Density-matrix bounds for HBeOH and F₂ at infinite separation

A is HBeOH. The model geometry is linear, with these bond lengths in Å: Be–O 1.39; Be–H1 1.33; O–H2 0.95. H_A is its Coulomb Hamiltonian in the natural orbitals of a ¹A₁ CASSCF(6,6)/cc-pVDZ solution (C2v labels), with 4 inner orbitals (4 a₁) kept full. It is counted from the determinant with occupations |222000⟩, at −90.7144 hartree.
1 (a₁): σ(Be–O); O 2p 59%, O 2s 28%
2 (b₁), 3 (b₂): O 2pπ
4 (b₁), 5 (b₂): partly outer O pπ
6 (a₁): σ*(Be–O); Be 2p 32%, Be 2s 28%, non-valence 20%

B is difluorine (F₂). The bond length is set to 1.38 Å. H_B is its Coulomb Hamiltonian in the natural orbitals of a ¹Ag CASSCF(2,2)/cc-pVTZ solution (D2h labels), with 8 inner orbitals (2 ag, 1 b₂g, 1 b₃g, 2 b₁u, 1 b₂u, 1 b₃u) kept full. It is counted from the determinant with occupations |20⟩, at −198.7529 hartree.
7 (ag): σ; F 2p 98%
8 (b₁u): σ*; F 2p 91%

E is the lowest energy, in millihartree (mEh), of H = H_A + H_B with 8 electrons, in any spin and shared in any way between these fixed orbitals. This finite model is defined by its integrals in double precision, and its lower bounds say nothing about the continuum. Does a lower bound for the whole equal the sum of those for the parts?

Energy bounds are rounded outwards (lower ones down, upper ones up). The gaps and percentages that follow come from the printed numbers.

⟨H⟩ is linear in the one- and two-electron density matrices (the moments), so its minimum under conditions that every state obeys is a lower bound, here certified in interval arithmetic. The minimizing moments are called the optimum. With annihilators a, occupations n = a†a and their total N, ⟨Y†Y⟩ ≥ 0 for any linear combination Y of monomials aa (D), a†a† (Q) or a†a (G). For aaa (T1) or a†aa (T2), the three-electron terms cancel in ⟨Y†Y + YY†⟩ ≥ 0. T2′ is ⟨Y†Y + CC†⟩ ≥ 0, where C is of type a†aa and Y adds single annihilators to it.

With 6 electrons, A's lowest singlet has the leading weights |222000⟩ 0.970, |211110⟩ 0.0073, |112101⟩ 0.0051, |121011⟩ 0.0051. With 2 electrons, B's lowest singlet has the leading weights |20⟩ 0.941, |02⟩ 0.059. H conserves N_A, the number of electrons on A, so each part can be bounded alone at each charge, by DQG from below and full CI from above.
N_A | charges | spins of the trial states | E_A in | E_B in | sum in
4 | HBeOH²⁺ + F₂²⁻ | 1, 0 | [1313.8, 1318.4] | [1181.7, 1181.8] | [2495.5, 2500.2]
5 | HBeOH⁺ + F₂⁻ | 1/2, 1/2 | [366.3, 377.2] | [185.7, 185.8] | [552.0, 563.0]
6 | HBeOH + F₂ | 0, 0 | [−89.068, −87.331] | [−72.004, −72.003] | [−161.072, −159.334]
7 | HBeOH⁻ + F₂⁺ | 1/2, 1/2 | [738.3, 751.3] | [787.8, 787.9] | [1526.1, 1539.2]
8 | HBeOH²⁻ + F₂²⁺ | 1, 0 | [1979.4, 1986.3] | [2270.2, 2270.3] | [4249.6, 4256.6]
So −161.072 ≤ E ≤ −159.334, and this model's lowest split is HBeOH + F₂. T1 and T2′ on each part raise the lower bound to −159.545. The trial energy of HBeOH⁺ + F₂⁻ is 722.334 mEh higher. This transfer energy is not the real species', since the orbitals were optimized for HBeOH + F₂, and favour those charges. The correlation energy, −E, is thus 159.334 mEh.

Now bound all 8 orbitals together, with spin-averaged moments and only ⟨X(N − 8)⟩ = 0 for X = 1 or a†a. The integer cuts are ⟨(N_A − j)(N_A − j − 1)⟩ ≥ 0 for whole j, which hold since no integer lies between j and j + 1. Gaps are to the numerically exact trial energy, −159.334. The last four columns are rounded, uncertified moments of each optimum.
conditions | E ≥ | gap over correlation energy | seconds | ⟨N_A⟩ | its variance | ⟨H_A⟩ | ⟨H_B⟩
DQ | −1070 | 572% | 0.04 | 6.000 | −2.000 | −858.9 | −210.3
DQ, and variance ≥ 0 | −590 | 270% | 0.04 | 6.000 | 0.000 | −517.3 | −72.0
DQG | −161.161 | 1.1% | 0.1 | 6.000 | 0.000 | −89.2 | −72.0
DQG+T1 | −160.604 | 0.80% | 0.2 | 6.000 | 0.000 | −88.6 | −72.0
DQG, plus T1 and T2′ on each part | −159.633 | 0.19% | 0.3 | 6.000 | 0.000 | −87.6 | −72.0
DQG+T1+T2′ | −159.545 | 0.13% | 0.7 | 6.000 | 0.000 | −87.5 | −72.0
DQG and integer cuts | −161.161 | 1.1% | 0.1 | 6.000 | 0.000 | −89.2 | −72.0
DQG+T1+T2′ and integer cuts | −159.545 | 0.13% | 0.7 | 6.000 | 0.000 | −87.5 | −72.0

DQ allows a negative variance, which G forbids with Y = N_A − 6.000. Variance ≥ 0 alone brings 53% of G's gain. DQG on the whole is 0.089 mEh (0.056% of the correlation energy) below DQG on the parts. Its occupations are 1.98, 1.98, 1.98, 0.02, 0.02, 0.02, 1.88, 0.12, against 1.98, 1.98, 1.98, 0.02, 0.02, 0.02, 1.88, 0.12 in Ψ, the product of the two trial states, each averaged over its spin.

The DQ optimum violates G within one part, for example on orbitals 4 [A: partly outer O pπ] and 5 [A: partly outer O pπ]. For Y = a†₄↑a₅↑, Y†Y = (1−n₄↑)n₅↑ = n₅↑ − n₄↑n₅↑ has the mean 0.010 in Ψ, but −0.183 in that optimum. Adding this inequality gives E ≥ −1061, closing 1.0% of the gap. Some tries that closed less are left out.